A ground-state bootstrap for a spin-½ chain of period two with XXX and ZX terms

Each cell n ∈ ℤ has two spins ½, with Pauli matrices (Xₙ, Yₙ, Zₙ) and (X′ₙ, Y′ₙ, Z′ₙ), and

H = Σₙ [−X′ₙXₙ₊₁X′ₙ₊₁ + Z′ₙXₙ₊₁ − 0.5 ZₙX′ₙ].

Without a trial state, bound ⟨ZₙX′ₙ⟩ and the energy per cell, e, in every translation-invariant ground state.

Bounds are rounded outwards (lower ones down, upper ones up). Widths and percentages come from the printed bounds.

A ground state is stationary and no local operator A can lower its energy, so ⟨[H, A]⟩ = 0 and ⟨A†[H, A]⟩ ≥ 0. For example,

[H, Xₙ] = 2i(−0.5YₙX′ₙ),
[H, Zₙ] = 2i(−Z′ₙ₋₁Yₙ + X′ₙ₋₁YₙX′ₙ),
[H, X′ₙ] = 2i(Y′ₙXₙ₊₁),
[H, Z′ₙ] = 2i(0.5ZₙY′ₙ + X′ₙ₋₁XₙY′ₙ + Y′ₙXₙ₊₁X′ₙ₊₁).

A semidefinite program over locally translation-invariant density matrices on five spins (ordered 1, 1′, 2, …) gives only ⟨ZₙX′ₙ⟩ ≥ −1. Each line adds one equation, or the real part of one inequality, rescaled and with its strings translated to the origin. It was picked for its gain and brevity, from up to 12 violated ones tried at that step. Its value at the previous optimum and the program's new bound follow. Any last steps that gained almost nothing are left out.
- A = Y′₁ + 2iX′₁X₂: ⟨5Z₁X′₁ − 10Z′₁X₂ + 4X′₁X₂X′₂⟩ ≥ 8 (was −5.00), and now ⟨ZₙX′ₙ⟩ ≥ −0.359.
- A = 3X₁ + iY₁X′₁: ⟨5Z₁X′₁ − 2Z′₁X₂ + X′₁X₂X′₂⟩ ≥ 3 (was 0.24), and now ⟨ZₙX′ₙ⟩ ≥ 0.160.
- A = Z₁Y′₁X₂: ⟨2Z₁X′₁ + Z′₁X₂ + 2Z₁Z′₁X′₂ + Z₁Y′₁Y₂X′₂ + 2Z′₁Y₂Y′₂X₃⟩ = 0 (was −0.46), and now ⟨ZₙX′ₙ⟩ ≥ 0.165.
- A = X′₁Y₂: ⟨2Z₁X′₁ − X′₁X₂X′₂⟩ = 0 (was −0.13), and now ⟨ZₙX′ₙ⟩ ≥ 0.169.

Starting afresh from ⟨ZₙX′ₙ⟩ ≤ 1:
- A = X′₁Y₂: ⟨2Z₁X′₁ − X′₁X₂X′₂⟩ = 0 (was 2.00), and now ⟨ZₙX′ₙ⟩ ≤ 0.448.
- A = 3X′₁ − iY′₁X₂: ⟨Z₁X′₁ − 10Z′₁X₂ + 2X′₁X₂X′₂⟩ ≥ 6 (was 2.24), and now ⟨ZₙX′ₙ⟩ ≤ 0.409.
- A = Z₁Y′₁X₂: ⟨2Z₁X′₁ + Z′₁X₂ + 2Z₁Z′₁X′₂ + Z₁Y′₁Y₂X′₂ + 2Z′₁Y₂Y′₂X₃⟩ = 0 (was 0.96), and now ⟨ZₙX′ₙ⟩ ≤ 0.387.

Starting afresh from e ≤ 1.489:
- A = X′₁ − iY′₁X₂: ⟨Z₁X′₁ − 2Z′₁X₂ + 2X′₁X₂X′₂⟩ ≥ 2 (was −2.98), and now e ≤ −0.999.
- A = X′₁Y₂: ⟨2Z₁X′₁ − X′₁X₂X′₂⟩ = 0 (was −0.13), and still e ≤ −0.999.
- A = 3X₁ + iY₁X′₁: ⟨5Z₁X′₁ − 2Z′₁X₂ + X′₁X₂X′₂⟩ ≥ 3 (was 2.51), and now e ≤ −1.053.

The state may be averaged over complex conjugation and over the Pauli strings that commute with H, which settles many equations. With the remaining ones that fit the window (for single strings A within it), and the inequalities of all A on k adjacent spins, the bounds are as follows. Widths are those of e, relative to the estimate |e| ≈ 1.35629 from the trial state below.

spins | k | equations | ⟨ZₙX′ₙ⟩ | e | width / |e| | time
4 | 1 | 1 | −0.001 to 0.448 | −1.501 to 0.001 | 111% | 0.07 s
5 | 2 | 4 | 0.222 to 0.383 | −1.472 to −1.230 | 18% | 0.1 s
6 | 3 | 9 | 0.253 to 0.362 | −1.416 to −1.273 | 11% | 0.2 s
7 | 4 | 36 | 0.278 to 0.358 | −1.4037 to −1.311 | 6.8% | 2 s

A matrix-product state of bond dimension 32 has ⟨ZₙX′ₙ⟩ = 0.3355 and proves e ≤ −1.35629. On seven spins:

conditions | ⟨ZₙX′ₙ⟩
equations only | −0.410 to 0.410
equations, k = 1 | −0.001 to 0.410
equations, k = 2 | 0.242 to 0.363
equations, k = 3 | 0.254 to 0.359
equations, k = 4 | 0.278 to 0.358
e ≤ −1.35629 only | 0.049 to 0.555
equations, k = 4, e ≤ −1.35629 | 0.278 to 0.358

The interval from commutators, of width 0.080, is 6.3 times narrower than the one from the trial energy, of width 0.506. On seven spins positivity alone gives e ≥ −1.4111, and commutators raise that to −1.4037, closing about 14% of its gap to −1.35629. Without a trial state, the best bounds are 0.278 ≤ ⟨ZₙX′ₙ⟩ ≤ 0.358 and −1.4037 ≤ e ≤ −1.311. They come from the first table's row for seven spins. The programs' certificates are not printed.